When does a Dirac level dive? Critical couplings of the softened Coulomb field (1 − e^(−3r))/r

In the continuum in three dimensions (ħ = c = 1, unit mass), the radial Dirac equations are G′ + κG/r = (1 + E − V)F and F′ − κF/r = (1 − E + V)G. Here V = −ζf, with f = (1 − e^(−3r))/r. For κ = −1, 1 and −2, bound the ζ at which the lowest level reaches the lower continuum, E = −1. Errors are relative to that ζ.

Bounds are rounded outwards (lower ones down, upper ones up). Errors come from the printed numbers.

At E = −1, eliminating F leaves the form ∫[(G′ + κG/r)²/(ζf) + (2 − ζf)G²] dr, which is positive until the level dives. Completing the square with any y(r) gives ζ ≥ inf L, where L = (2 + y′ − 2κy/r)/((1 + y²)f). Setting the form to zero for a trial G, with averages in G², gives ζ ≤ (1 + √(1 + PK))/P, with P = ⟨f⟩ and K = ⟨(G′/G + κ/r)²/f⟩. From a simple start, and with coefficients from convex optimization, each step adds the term that does best and can be rounded and proved in interval arithmetic, with near ties going to the shorter formula. A few of the others, picked by rank, are compared with it, using unrounded and uncertified optima. The tables give L at a few radii, the lower bound's error, and the time to round and prove it. Errors are measured from the middle of a validated node count's interval.

Take κ = −1.
1. With y = 0.6, L = (2 + 1.2/r)/(1.36f) ≥ 2.08, tightest at r ≈ 0.48.
2. Adding r/(2 + r) removes 98% of the error. That gain would be 98% as large with e^(−r) and 60% with r e^(−r). With y = 0.06 + 2.673r/(2 + r), y′ + 2y/r = 0.12/r + 5.346(3 + r)/(2 + r)² and L ≥ 2.484, tightest at r ≈ 0.28 and 0.93.
3. Adding e^(−10r) removes 54% of the error. That gain would be 97% as large with r/√(0.04 + r²) and 25% with r/(0.02 + r). With y = 0.056 + 2.675r/(2 + r) − 0.056e^(−10r), y′ + 2y/r = 0.112/r + 5.35(3 + r)/(2 + r)² + 0.112(5 − 1/r)e^(−10r) and L ≥ 2.4889, tightest at r ≈ 0.27 and 0.90.
4. Adding r/(4 + r²) removes 68% of the error. That gain would be 36% as large with r e^(−0.5r) and 4.3% with e^(−0.5r). With y = 0.0453 + 3.18r/(2 + r) − 0.045e^(−10r) − 0.7607r/(4 + r²), y′ + 2y/r = 0.0906/r + 6.36(3 + r)/(2 + r)² + 0.09(5 − 1/r)e^(−10r) − 0.7607(12 + r²)/(4 + r²)² and L ≥ 2.4918, tightest at r ≈ 0.23, 0.75 and 2.5.
A node count gives 2.49315 < ζ < 2.49316.
step | L(0.1) | L(0.28) | L(0.56) | L(1) | L(2) | error | time
1 | 3.97 | 2.28 | 2.10 | 2.48 | 3.83 | 17% | 10 ms
2 | 2.594 | 2.4841 | 2.4885 | 2.4845 | 2.5353 | 0.37% | 60 ms
3 | 2.5088 | 2.4890 | 2.4917 | 2.4894 | 2.5407 | 0.17% | 0.1 s
4 | 2.4982 | 2.4922 | 2.4927 | 2.4934 | 2.4946 | 0.054% | 0.3 s
G = r e^(−2.2r) has P = 1947/1369 ≈ 1.42221 and K = ⟨2.2²/f⟩ ≈ 3.89730, so ζ ≤ 2.5017 (0.34%).

Take κ = 1.
1. With y = −0.6, L = (2 + 1.2/r)/(1.36f) ≥ 2.08, tightest at r ≈ 0.48.
2. Adding 1/√r removes 95% of the error. That gain would be 96% as large with r/(0.2 + r). With y = 1.3 − 1.365/√r, y′ − 2y/r = −2.6/r + 3.4125/r^(3/2) and L ≥ 2.94, tightest at r ≈ 0.26 and 0.89.
3. Adding r/√(0.25 + r²) removes 73% of the error. That gain would be 99% as large with r/(1 + r²). With y = 2.8 − 1.893/√r − 1.056r/√(0.25 + r²), y′ − 2y/r = −5.6/r + 4.7325/r^(3/2) + 2.112(1 + 8r²)/(1 + 4r²)^(3/2) and L ≥ 2.976, tightest at r ≈ 0.16, 0.55 and 1.1.
A node count gives 2.98900 < ζ < 2.98901.
step | L(0.1) | L(0.28) | L(0.55) | L(1) | L(2) | error | time
1 | 3.97 | 2.28 | 2.09 | 2.48 | 3.83 | 30% | 10 ms
2 | 3.206 | 2.942 | 2.971 | 2.947 | 3.437 | 1.6% | 70 ms
3 | 3.015 | 2.991 | 2.977 | 2.977 | 3.144 | 0.44% | 0.2 s
G = r² e^(−2.9r) has P ≈ 1.17638 and K = ⟨(3/r − 2.9)²/f⟩ ≈ 4.58763, so ζ ≤ 3.001 (0.40%). G = r^(7/2) e^(−8.7√r) has P ≈ 1.16416 and K = ⟨(4.5/r − 4.35/√r)²/f⟩ ≈ 4.43146, so ζ ≤ 2.9908 (0.060%).

Take κ = −2.
1. With y = 0.7, L = (2 + 2.8/r)/(1.49f) ≥ 3.2, tightest at r ≈ 0.66.
2. Adding r/(2 + r) removes 99% of the error. That gain would be 98% as large with ln(1 + 2r). With y = 0.06 + 2.535r/(2 + r), y′ + 4y/r = 0.24/r + 5.07(5 + 2r)/(2 + r)² and L ≥ 3.5773, tightest at r ≈ 0.40 and 0.97.
3. Adding r/(4 + r²) removes 53% of the error. That gain would be 88% as large with √r. With y = 0.0544 + 2.77r/(2 + r) − 0.349r/(4 + r²), y′ + 4y/r = 0.2176/r + 5.54(5 + 2r)/(2 + r)² − 0.349(20 + 3r²)/(4 + r²)² and L ≥ 3.5795, tightest at r ≈ 0.41 and 0.97.
A node count gives 3.58144 < ζ < 3.58145.
step | L(0.2) | L(0.43) | L(0.72) | L(1.2) | L(2) | error | time
1 | 4.76 | 3.39 | 3.22 | 3.59 | 4.58 | 11% | 10 ms
2 | 3.6205 | 3.5777 | 3.5784 | 3.5789 | 3.6088 | 0.12% | 60 ms
3 | 3.6161 | 3.5796 | 3.5801 | 3.5799 | 3.5803 | 0.054% | 0.2 s
G = r² e^(−3.1r) has P ≈ 1.23030 and K = ⟨3.1²/f⟩ ≈ 8.66690, so ζ ≤ 3.5887 (0.20%). G = r^(7/2) e^(−8.9√r) has P ≈ 1.20028 and K = ⟨(1.5/r − 4.45/√r)²/f⟩ ≈ 8.25369, so ζ ≤ 3.5847 (0.091%).

The local and trial bounds alone prove that κ = −1 dives before κ = 1, and prove that κ = 1 dives before κ = −2.